An expectation value from energy bounds for a Coulomb-plus-quartic potential in two dimensions

(a) A particle in two dimensions has H = −∇² + V with V = r⁴/2 + 4/r (ħ²/2m = 1). E₀ is its lowest energy with angular momentum ℓ = 1. Enclose ⟨1/r⟩₀, the average in the eigenstate of energy E₀.
(b) As in (a), with V = 2r⁴ + 4/r.
(c) As in (a), with V = 9r⁴ + 4/r.

Bounds are rounded outwards (lower ones down, upper ones up). Gaps and percentages come from the rounded numbers as printed.

(a) Writing ψ = re^(iθ)f(r) makes f a radial function in 4 dimensions, with ∇²f = f″ + 3f′/r and weight r³.

If H + λO ≥ e, then E₀ + λ⟨O⟩₀ ≥ e. With an upper bound on E₀, each sign of λ bounds ⟨O⟩₀ from one side. Here O = 1/r. The state f = e^(−a²r²/2) has ⟨rⁿ⁺²⟩/⟨rⁿ⟩ = (n + 4)/(2a²) and ⟨r⟩ = 3√π/(4a), and kinetic energy 2a². So ⟨H⟩ = 2a² + 3/a⁴ + 2√π·a, which has a minimum near a = 1.09, and a = 1 gives E₀ ≤ 2 + 3 + 2√π = 5 + 2√π < 8.55. That decimal is used below.

For real W(r), integrating ‖f′ + Wf‖² by parts gives H = A†A + U, with A = d/dr + W and U = V + div W − W², where div W = W′ + 3W/r (it is enough to treat f that vanish near r = 0). As A†A ≥ 0, H ≥ inf U, and a number lies under U if the difference can be written with no negative term.

With λ = 8, V becomes r⁴/2 + 12/r. For W = 8r/3 − 44/15,
  div W = 32/3 − 44/(5r) and W² = 64r²/9 − 704r/45 + 1936/225
  U = r⁴/2 − 64r²/9 + 704r/45 + 464/225 + 16/(5r)
  r(U − 28636/2025) = r⁵/2 − 64r³/9 + 704r²/45 − 4892r/405 + 16/5 = (r − 5/3)²[(r − 2/3)²(r/2 + 51/22) + (1/66)(r − 5/2)²] + (3/40)(r − 1)² ≥ 0
so H + 8O ≥ 28636/2025 > 14.141. Hence ⟨O⟩₀ ≥ (28636/2025 − 8.55)/8 = 45289/64800 > 0.698.

With λ = −4, V becomes r⁴/2. For W = 11r²/16 + 5/8,
  div W = 55r/16 + 15/(8r) and W² = 121r⁴/256 + 55r²/64 + 25/64
  U = 7r⁴/256 − 55r²/64 + 55r/16 − 25/64 + 15/(8r)
  r(U − 49/12) = 7r⁵/256 − 55r³/64 + 55r²/16 − 859r/192 + 15/8 = (r − 1)²[(r − 3)²(7r/256 + 109/576) + 17r²/576 + 43r/384] + (1/8)(r − 7/6)² + r/768 + 1/576 ≥ 0
so H − 4O ≥ 49/12 > 4.083. Hence ⟨O⟩₀ ≤ (49/12 − 8.55)/(−4) = 67/60 < 1.117.

So 0.698 ≤ ⟨1/r⟩₀ ≤ 1.117, a gap of 117% of the observable's standard deviation (0.357). Numerically (uncertified) ⟨1/r⟩₀ ≈ 0.8706. On the same scale the lower bound misses it by 48%, and the upper by 69%.

(b) The state f = e^(−a²r²/2) has ⟨rⁿ⁺²⟩/⟨rⁿ⟩ = (n + 4)/(2a²) and ⟨r⟩ = 3√π/(4a), and kinetic energy 2a². So ⟨H⟩ = 2a² + 12/a⁴ + 2√π·a, which has a minimum near a = 1.39, and a = 3/2 gives E₀ ≤ 9/2 + 64/27 + 3√π = 371/54 + 3√π < 12.19. That decimal is used below.

With λ = 10, V becomes 2r⁴ + 14/r. For W = 2r²/3 + 14r/5 − 14/5,
  div W = 10r/3 + 56/5 − 42/(5r) and W² = 4r⁴/9 + 56r³/15 + 308r²/75 − 392r/25 + 196/25
  U = 14r⁴/9 − 56r³/15 − 308r²/75 + 1426r/75 + 84/25 + 28/(5r)
  r(U − 541/25) = 14r⁵/9 − 56r⁴/15 − 308r³/75 + 1426r²/75 − 457r/25 + 28/5 = (r − 3/2)²[(r − 3/4)²(14r/9 + 553/600) + (469/200)(r − 11/12)²] + r²/225 + r/600 ≥ 0
so H + 10O ≥ 541/25 = 21.64. Hence ⟨O⟩₀ ≥ (541/25 − 12.19)/10 = 189/200 = 0.945.

With λ = −4, V becomes 2r⁴. For W = r² + 23r/25 + 11/50,
  div W = 5r + 92/25 + 33/(50r) and W² = r⁴ + 46r³/25 + 804r²/625 + 253r/625 + 121/2500
  U = r⁴ − 46r³/25 − 804r²/625 + 2872r/625 + 9079/2500 + 33/(50r)
  r(U − 673/100) = r⁵ − 46r⁴/25 − 804r³/625 + 2872r²/625 − 3873r/1250 + 33/50 = (r − 6/5)²[(r − 1/2)²(r + 4751/3150) + (289/5600)(r − 64/51)²] + r⁴/7200 + 227r³/45000 ≥ 0
so H − 4O ≥ 673/100 = 6.73. Hence ⟨O⟩₀ ≤ (673/100 − 12.19)/(−4) = 273/200 = 1.365.

So 0.945 ≤ ⟨1/r⟩₀ ≤ 1.365, a gap of 88% of the observable's standard deviation (0.480). Numerically (uncertified) ⟨1/r⟩₀ ≈ 1.1281. On the same scale the lower bound misses it by 38%, and the upper by 49%.

(c) The state f = e^(−a²r²/2) has ⟨rⁿ⁺²⟩/⟨rⁿ⟩ = (n + 4)/(2a²) and ⟨r⟩ = 3√π/(4a), and kinetic energy 2a². So ⟨H⟩ = 2a² + 54/a⁴ + 2√π·a, which has a minimum near a = 1.82, and a = 9/5 gives E₀ ≤ 162/25 + 1250/243 + 18√π/5 < 18.01. That decimal is used below.

With λ = 5, V becomes 9r⁴ + 9/r. For W = 43r²/25 + 81r/25 − 47/25,
  div W = 43r/5 + 324/25 − 141/(25r) and W² = 1849r⁴/625 + 6966r³/625 + 2519r²/625 − 7614r/625 + 2209/625
  U = 3776r⁴/625 − 6966r³/625 − 2519r²/625 + 12989r/625 + 5891/625 + 84/(25r)
  r(U − 122/5) = 3776r⁵/625 − 6966r⁴/625 − 2519r³/625 + 12989r²/625 − 9359r/625 + 84/25 = (r − 5/8)²[(r − 1)²(3776r/625 + 5306/625) + 69r/1250 + 1871/20000] + 219r/40000 + 369/51200 ≥ 0
so H + 5O ≥ 122/5 = 24.4. Hence ⟨O⟩₀ ≥ (122/5 − 18.01)/5 = 639/500 = 1.278.

With λ = −5, V becomes 9r⁴ − 1/r. For W = 29r²/10 + 6/5,
  div W = 29r/2 + 18/(5r) and W² = 841r⁴/100 + 174r²/25 + 36/25
  U = 59r⁴/100 − 174r²/25 + 29r/2 − 36/25 + 13/(5r)
  r(U − 73/8) = 59r⁵/100 − 174r³/25 + 29r²/2 − 2113r/200 + 13/5 = (r − 2/3)²[(r − 3/2)²(59r/100 + 767/300) + 97r/800 + 39/400] + 23r³/480 + 29r²/5400 ≥ 0
so H − 5O ≥ 73/8 = 9.125. Hence ⟨O⟩₀ ≤ (73/8 − 18.01)/(−5) = 1777/1000 = 1.777.

So 1.278 ≤ ⟨1/r⟩₀ ≤ 1.777, a gap of 76% of the observable's standard deviation (0.655). Numerically (uncertified) ⟨1/r⟩₀ ≈ 1.4877. On the same scale the lower bound misses it by 32%, and the upper by 44%.